Bose–Hubbard model on the ABAB chain at filling 1

Each site of the infinite ABAB chain (sites of two types alternate) holds any number of bosons, n = b†b. An A site (1/2 of all) has 2 neighbours, and a B site has 2 neighbours.
H = −Σ_⟨ij⟩ K_ij + Σ u_i, with K_ij = b_i†b_j + h.c. and u = 3n(n − 1), to which B sites add 6n.
Bound e, the lowest energy per site at mean density ⟨n⟩ = 1.

Bounds and percentage ranges are rounded outwards (lower ends down, upper ends up). Gaps and other percentages come from the printed numbers.

Anderson's bound writes H as a sum of overlapping cluster Hamiltonians h, each at least its lowest level. A chemical potential handles the density: replacing u by v = u − 3.5n shifts e by −3.5. Each h conserves N = Σ n, so small N can be diagonalized (levels at or near the minimum are rounded down, to certified floors). For the tail of large N, h is bounded by a sum of one-site floors, since ±K_ij ≤ n_i + n_j.
A bond, from A to B, has h = −K₁₂ + ½v₁ + ½v₂. On |0, 2⟩, |1, 1⟩, |2, 0⟩ it is [11/2, −√2, 0; −√2, −1/2, −√2; 0, −√2, −1/2]. For N = 0…3 the lowest levels are 0, −2.0528, −2.0528, −0.825. For whole n the floor is 1.5n² − 4.25n ≥ 3n − 8.5 on A and 1.5n² − 1.25n ≥ 3n − 2.75 on B, so h ≥ 3N − 11.25, which is at least 0.75 from N = 4 on. So e ≥ 3.5 − 2.0528 ≥ 1.447.

For the star of bonds around an A site, let h be 0.4u − 1.95n at the centre, plus the mean of 0.27u − 1.19n − 0.68K over its 2 neighbours. For N = 0…5 the lowest levels are 0, −2.052, −2.396, −2.4077, −2.113, −1.426. For whole n the floor is 1.2n² − 3.83n ≥ 1.2n − 5.26 on the centre and 0.405n² − 0.53n ≥ 1.2n − 1.84 on each of 2 tips, so h ≥ 1.2N − 8.94, which is at least −1.74 from N = 6 on.
For the star of bonds around a B site, let h be 0.73u − 3.7n at the centre, plus the mean of 0.6u − 2.94n − 1.32K over its 2 neighbours. For N = 0…6 the lowest levels are 0, −1.819, −3.375, −3.9936, −3.99, −3.363, −1.894. For whole n the floor is 2.19n² − 2.83n ≥ 2n − 2.64 on the centre and 0.9n² − 3.03n ≥ 2n − 6.99 on each of 2 tips, so h ≥ 2N − 16.62, which is at least −2.62 from N = 7 on.
The stars add up to H with u replaced by u − 4.89n, so e ≥ 4.89 + 1/2 × (−2.4077) + 1/2 × (−3.9936) ≥ 1.689.

Trial states bound e from above. The best Gutzwiller product of one-site states that was found has probabilities P(0), P(1), … ≈ 0.020, 0.542, 0.411, 0.027, <0.001, … with |⟨b⟩| = 0.96 on A, and 0.488, 0.470, 0.041, 0.001, <0.001, … with |⟨b⟩| = 0.69 on B. From its unrounded amplitudes, on-site energy 3.277 and hopping −1.318 give e ≤ 1.959. Products of clusters of 2 sites, holding 1/2 of the bonds, give 1.902. Matrix-product states of bond dimension 2, 4, 8 and 12 give 1.827, 1.800, 1.798 and 1.797.

In the table, a cluster's bonds first have equal weights within a class, each with its share of its ends. Then each u, n and bond gets its own weight. The chemical potential is optimized for every entry. Sectors up to the listed N are certified one by one, on symmetric states, which hold the lowest level by Perron–Frobenius. Gaps from the reweighted bounds to 1.797 are relative to T = 1.43, the size of the hopping energy in the matrix-product state.
clusters | sites | N ≤ | states in the largest sector | e ≥ (equal) | e ≥ (reweighted) | gap | seconds
bonds | 2 | 24 | 25 | 1.447 | 1.447 | 24% | 0.09
stars | 3, 3 | 7 | 20 | 1.676 | 1.692 | 7.3% | 0.2
4 consecutive sites | 4 | 8 | 165 | 1.689 | 1.710 | 6.1% | 0.3
5 consecutive sites | 5, 5 | 10 | 511 | 1.734 | 1.753 | 3.1% | 0.7
6 consecutive sites | 6 | 15 | 15504 | 1.735 | 1.758 | 2.7% | 9
7 consecutive sites | 7, 7 | 17 | 50556 | 1.754 | 1.773 | 1.7% | 23

Once averaged over the lattice's symmetries, a state has the same ⟨n⟩, ⟨u⟩ and ⟨K⟩ throughout each class, and reweighting exploits that. The optimum of the equally weighted 7 consecutive sites has these uncertified averages:
part | averages | its best share of the class's u or K
α: 2 A sites of degree 1 | ⟨n⟩ = 1.34, ⟨u⟩ = 2.21 | 0.09
β: 2 B sites of degree 2 | ⟨n⟩ = 0.53, ⟨u⟩ = 3.36 | 0.41
γ: 2 A sites of degree 2 | ⟨n⟩ = 1.37, ⟨u⟩ = 2.45 | 0.77
δ: 1 B site of degree 2 | ⟨n⟩ = 0.52, ⟨u⟩ = 3.27 | 0.45
2 bonds α–β | ⟨K⟩ = 1.44 | 0.12
2 bonds β–γ | ⟨K⟩ = 1.33 | 0.30
2 bonds γ–δ | ⟨K⟩ = 1.34 | 0.44
ε: 2 B sites of degree 1 | ⟨n⟩ = 0.67, ⟨u⟩ = 4.23 | 0.02
ζ: 2 A sites of degree 2 | ⟨n⟩ = 1.49, ⟨u⟩ = 3.17 | 0.07
η: 2 B sites of degree 2 | ⟨n⟩ = 0.61, ⟨u⟩ = 3.93 | 0.12
κ: 1 A site of degree 2 | ⟨n⟩ = 1.47, ⟨u⟩ = 3.08 | 0.07
2 bonds ε–ζ | ⟨K⟩ = 1.68 | 0.02
2 bonds ζ–η | ⟨K⟩ = 1.49 | 0.05
2 bonds η–κ | ⟨K⟩ = 1.50 | 0.07
After reweighting, ⟨u⟩ = 2.84 on A sites, ⟨u⟩ = 3.60 on B sites and ⟨K⟩ = 1.45 on bonds. Leaving the weights of n, of u or of the bonds unoptimized gives 1.763, 1.762 or 1.758. With all weights free, also making equivalent sites agree on every P(n) up to n = 4 adds nothing visible. Thus 1.773 ≤ e ≤ 1.797, and the Gutzwiller bound is too high by 11% to 14% of T.

With the hopping scaled by s, using reweighted 5 consecutive sites:
s | e ≥ | Gutzwiller e ≤ | its largest |⟨b⟩|
1/4 | 2.740 | 2.802 | 0.79
1/2 | 2.440 | 2.559 | 0.86
3/4 | 2.109 | 2.275 | 0.92
5/4 | 1.378 | 1.618 | 0.99
3/2 | 0.986 | 1.255 | 1.01
2 | 0.165 | 0.480 | 1.04
As e is concave in s, the true hopping energy at s = 1 is at least (0.986 − 1.797)/0.5 = −1.622 and at most (1.797 − 2.44)/0.5 = −1.286.